Replacing the long-range repulsion in a C₁₂H₁₀ hydrocarbon with one square and one hexagon by a short-range lower bound

The molecule is C₁₂H₁₀, with the SMILES C=CC(=C)C1=Cc2ccccc21. Its 12 carbons, numbered in that order, have one π orbital each, and the 13 bonds are 1–2–3–4, 5–6–…–12, 3–5, 5–12 and 7–12. The Hamiltonian is H = −t Σ hᵢⱼ + U Σ nᵢ↑nᵢ↓ + Σ Vᵢⱼ(nᵢ − 1)(nⱼ − 1), where hᵢⱼ = Σσ (c†ᵢσ cⱼσ + h.c.) hops along a bond. Here t = 2.4 eV and U = 8 eV. The geometry is idealized as flat, with bonds of 1.4 Å, regular rings, radial bonds from the rings and 120° angles in the chains; 1–2–3–5 and 2–3–5–12 are trans. The last sum has each pair of atoms once. At r Å apart, Vᵢⱼ is the screened form U/(2√(1 + 0.6117r²)) rounded to 0.01 eV, which at the shortest distances gives 2.70 eV at 1.40 Å, 2.17 eV at 1.98 Å and 1.87 eV at 2.42 Å.

E₀ is the lowest energy of this finite Pariser–Parr–Pople model with 12 π electrons. How much of the repulsion can a short-range model keep, while staying below it as an operator?

Bounds are rounded outwards (lower ones down, upper ones up), and the uniform repulsion W is rounded down. Errors come from the printed numbers.

Up to one-body terms the repulsion is ½Σᵢⱼ Vᵢⱼnᵢnⱼ, with Vᵢᵢ = U. Some of its rows are:
atom 1: 8.00, 2.70, 1.87, 1.66, 1.31, 1.09, 0.89, 0.72, 0.65, 0.69, 0.83, 0.99
atom 2: 2.70, 8.00, 2.70, 1.87, 1.87, 1.53, 1.15, 0.88, 0.77, 0.81, 1.00, 1.28
atom 3: 1.87, 2.70, 8.00, 2.70, 2.70, 1.77, 1.42, 1.04, 0.93, 1.01, 1.33, 1.77
atom 4: 1.66, 1.87, 2.70, 8.00, 1.87, 1.28, 1.15, 0.91, 0.86, 0.99, 1.33, 1.53
atom 5: 1.31, 1.87, 2.70, 1.87, 8.00, 2.70, 2.17, 1.43, 1.20, 1.27, 1.71, 2.70
atom 6: 1.09, 1.53, 1.77, 1.28, 2.70, 8.00, 2.70, 1.71, 1.27, 1.20, 1.43, 2.17

Put xᵢ = nᵢ − 1, so that Σxᵢ = 0; all eigenvalues below are on such neutral vectors. If V − W is positive semidefinite on them, dropping ½x·(V − W)x can only lower the energy. This is Onsager's argument, and it leaves the repulsion W and a one-body potential. The simpler model's ground state, tried in the full H, also gives an upper bound. A uniform on-site W can be as large as V's least eigenvalue, 4.554 eV, whose charge pattern is (0.05, −0.15, 0.33, −0.11, −0.46, 0.30, −0.41, 0.22, −0.16, 0.17, −0.25, 0.48). With W = 4.55 eV, the dropped term's mean in H's numerical ground state is spread over V's eigenvectors as follows.

eigenvalue v | ⟨x²⟩ along it | ½(v − 4.55)⟨x²⟩
4.554 | 0.5667 | 0.001
4.719 | 0.5619 | 0.047
4.916 | 0.4859 | 0.089
4.964 | 0.4552 | 0.094
5.282 | 0.4563 | 0.167
5.571 | 0.3814 | 0.195
5.924 | 0.2853 | 0.196
6.566 | 0.1642 | 0.166
7.428 | 0.1908 | 0.275
8.435 | 0.1498 | 0.291
11.655 | 0.0363 | 0.129

A small semidefinite program then chooses, for each of three ranges, a W that is positive semidefinite on neutral vectors and makes that mean nearly least, and V − W ⪰ 0 is checked exactly after rounding. The longest-ranged W is not shown. The table has each entry where some W isn't 0.

atom or pair | V | W on-site | W up to one bond
1 | 8.00 | 5.38 | 6.24
2 | 8.00 | 4.65 | 5.83
3 | 8.00 | 3.99 | 5.39
4 | 8.00 | 5.75 | 5.80
5 | 8.00 | 4.60 | 5.04
6 | 8.00 | 4.94 | 5.47
7 | 8.00 | 4.22 | 5.33
8 | 8.00 | 4.91 | 5.85
9 | 8.00 | 4.61 | 5.85
10 | 8.00 | 4.57 | 5.66
11 | 8.00 | 5.01 | 5.87
12 | 8.00 | 4.17 | 5.47
1–2 | 2.70 | 0 | 0.85
2–3 | 2.70 | 0 | 0.50
3–4 | 2.70 | 0 | 0.44
3–5 | 2.70 | 0 | 0.37
5–6 | 2.70 | 0 | 0.22
5–12 | 2.70 | 0 | 0.32
6–7 | 2.70 | 0 | 0.36
7–8 | 2.70 | 0 | 0.60
7–12 | 2.70 | 0 | 0.43
8–9 | 2.70 | 0 | 0.79
9–10 | 2.70 | 0 | 0.65
10–11 | 2.70 | 0 | 0.68
11–12 | 2.70 | 0 | 0.69

Each interacting model's energy is certified by Barta's inequality in Lieb's cone of spin-reflection-positive states, in about 5.5 s. The best determinant found, which breaks spin symmetry with |n↑ − n↓| up to 0.71, gives −21.317 eV, which is 2.218 eV above the last row's upper bound. Errors are measured from that bound, as shares of this correlation energy.

W | largest eigenvalue of V − W | dropped term's mean in H's state | Σ⟨nᵢ↑nᵢ↓⟩ in the simpler model | E₀ ≥ | E₀ ≤ | lower bound's error
none (Hartree) | 11.66 | 10.144 | 3.00 | −36.783 | −20.297 | 597%
uniform on-site | 7.11 | 1.650 | 2.05 | −25.319 | −23.385 | 80%
on-site | 6.92 | 1.393 | 2.01 | −25.038 | −23.412 | 68%
up to one bond | 4.79 | 0.558 | 1.93 | −24.118 | −23.509 | 26%
up to two bonds | 3.96 | 0.242 | 1.89 | −23.784 | −23.529 | 11%
all of V | 0.00 | 0.000 | 1.87 | −23.536 | −23.535 | –

Cutting V off in the fluctuations x, while keeping the one-body potential, isn't safe. Taking U alone or U and the bonds' Vᵢⱼ as W leaves least eigenvalues of −3.45 and −4.08 eV in V − W, and gives energies of about −19.338 and −23.383 eV, both above E₀.